Extended Bose–Hubbard model on the dimerized chain at filling 1

Each site of the infinite dimerized chain (odd and even bonds alternate) holds any number of bosons, n = b†b. A site has 1 odd bond and 1 even bond.
H = −Σ_odd K_ij − 2 Σ_even K_ij + ½ Σ_odd n_i n_j + Σ_even n_i n_j + Σ u_i, with K_ij = b_i†b_j + h.c. and u = n(n − 1).
Bound e, the lowest energy per site at mean density ⟨n⟩ = 1.

Bounds and percentage ranges are rounded outwards (lower ends down, upper ends up). Gaps and other percentages come from the printed numbers.

Anderson's bound writes H as a sum of overlapping cluster Hamiltonians h, each at least its lowest level. Single bonds need no chemical potential here. Each h conserves N = Σ n, so small N can be diagonalized (levels at or near the minimum are rounded down, to certified floors). For the tail of large N, h is bounded by a sum of one-site floors, since ±K_ij ≤ n_i + n_j, and n_i n_j ≥ 0.
An odd bond has h = −K₁₂ + ½n₁n₂ + (1/3)(u₁ + u₂). On |1, 1⟩, |2, 0⟩ (symmetrized) it is [1/2, −2; −2, 2/3]. For N = 0…6 the lowest levels are 0, −1, −1.4185, −1.255, −0.51, 0.818, 2.728. For whole n the floor is (1/3)n² − (4/3)n ≥ n − 4 on each end, so h ≥ N − 8, which is at least −1 from N = 7 on.
An even bond has 2 times the h of an odd bond.
So e ≥ 1/2 × (−1.4185) + 1/2 × (−2.837) ≥ −2.128.

For the star of bonds around a site, let h be 0.73u − 0.04n at the centre, plus 0.02u + 0.27n − 0.5K + 0.25n n_centre for its odd neighbour, plus 0.25u + 0.26n − K + 0.5n n_centre for its even neighbour. For N = 0…5 the lowest levels are 0, −1.017, −1.3879, −1.382, −1.193, −0.897, and none is below −0.525 from there to N = 20. For whole n the floor is 0.73n² − 2.27n ≥ 0.3n − 2.22 on the centre, 0.02n² − 0.25n ≥ 0.3n − 3.78 on one tip and 0.25n² − 0.99n ≥ 0.3n − 1.62 on one tip, so h ≥ 0.3N − 7.62, which is at least −1.32 from N = 21 on. The stars add up to H with u replaced by u + 0.49n, so e ≥ −0.49 − 1.3879 ≥ −1.878.

Trial states bound e from above. The best Gutzwiller product of one-site states that was found has probabilities P(0), P(1), … ≈ 0.289, 0.466, 0.205, 0.037, 0.003, <0.001, … with |⟨b⟩| = 0.98. From its unrounded amplitudes, on-site energy 0.674, neighbours' interaction 0.75 and hopping −2.869 give e ≤ −1.445. Products of clusters of 2 sites, holding all the even bonds, give −1.606. Matrix-product states of bond dimension 2, 4, 8 and 12 give −1.666, −1.696, −1.700 and −1.700.

In the table, a cluster's bonds first have equal weights within a class, each with its share of its ends. Then each u, n, K_ij and n_i n_j gets its own weight. The chemical potential is optimized for every entry. Sectors up to the listed N are certified one by one, on symmetric states, which hold the lowest level by Perron–Frobenius. An asterisk means that the tail's floor is reached, so a higher N could do better. Gaps from the reweighted bounds to −1.700 are relative to T = 2.88, the size of the hopping energy in the matrix-product state.
clusters | sites | N ≤ | states in the largest sector | e ≥ (equal) | e ≥ (reweighted) | gap | seconds
bonds | 2, 2 | 24 | 13 | −2.128 | −2.128 | 15% | 0.2
stars | 3 | 23 | 300 | −1.892 | −1.872* | 6.0% | 1
4 consecutive sites | 4, 4 | 22 | 1156 | −1.828 | −1.799 | 3.4% | 3
5 consecutive sites | 5 | 27 | 31465 | −1.794 | −1.762* | 2.2% | 25
6 consecutive sites | 6, 6 | 21 | 32890 | −1.775 | −1.746* | 1.6% | 12

For the 6 consecutive sites, leaving the weights of n, of u or of the bonds unoptimized gives −1.749, −1.762 or −1.769. With all weights free, also making equivalent sites agree on every P(n) up to n = 4 adds nothing visible. Thus −1.746 ≤ e ≤ −1.700, and the Gutzwiller bound is too high by 8.8% to 11% of T.

With the hopping scaled by s, using reweighted 4 consecutive sites:
s | e ≥ | Gutzwiller e ≤ | its largest |⟨b⟩|
1/4 | 0.323 (limited by the tail) | 0.561 | 0.83
1/2 | −0.356 | −0.051 | 0.94
3/4 | −1.071 | −0.735 | 0.97
5/4 | −2.534 | −2.168 | 0.98
3/2 | −3.272 | −2.897 | 0.99
2 | −4.756 | −4.369 | 0.99
As e is concave in s, the true hopping energy at s = 1 is at least (−4.756 + 1.7)/1 = −3.056 and at most (−1.7 − 0.323)/0.75 < −2.697.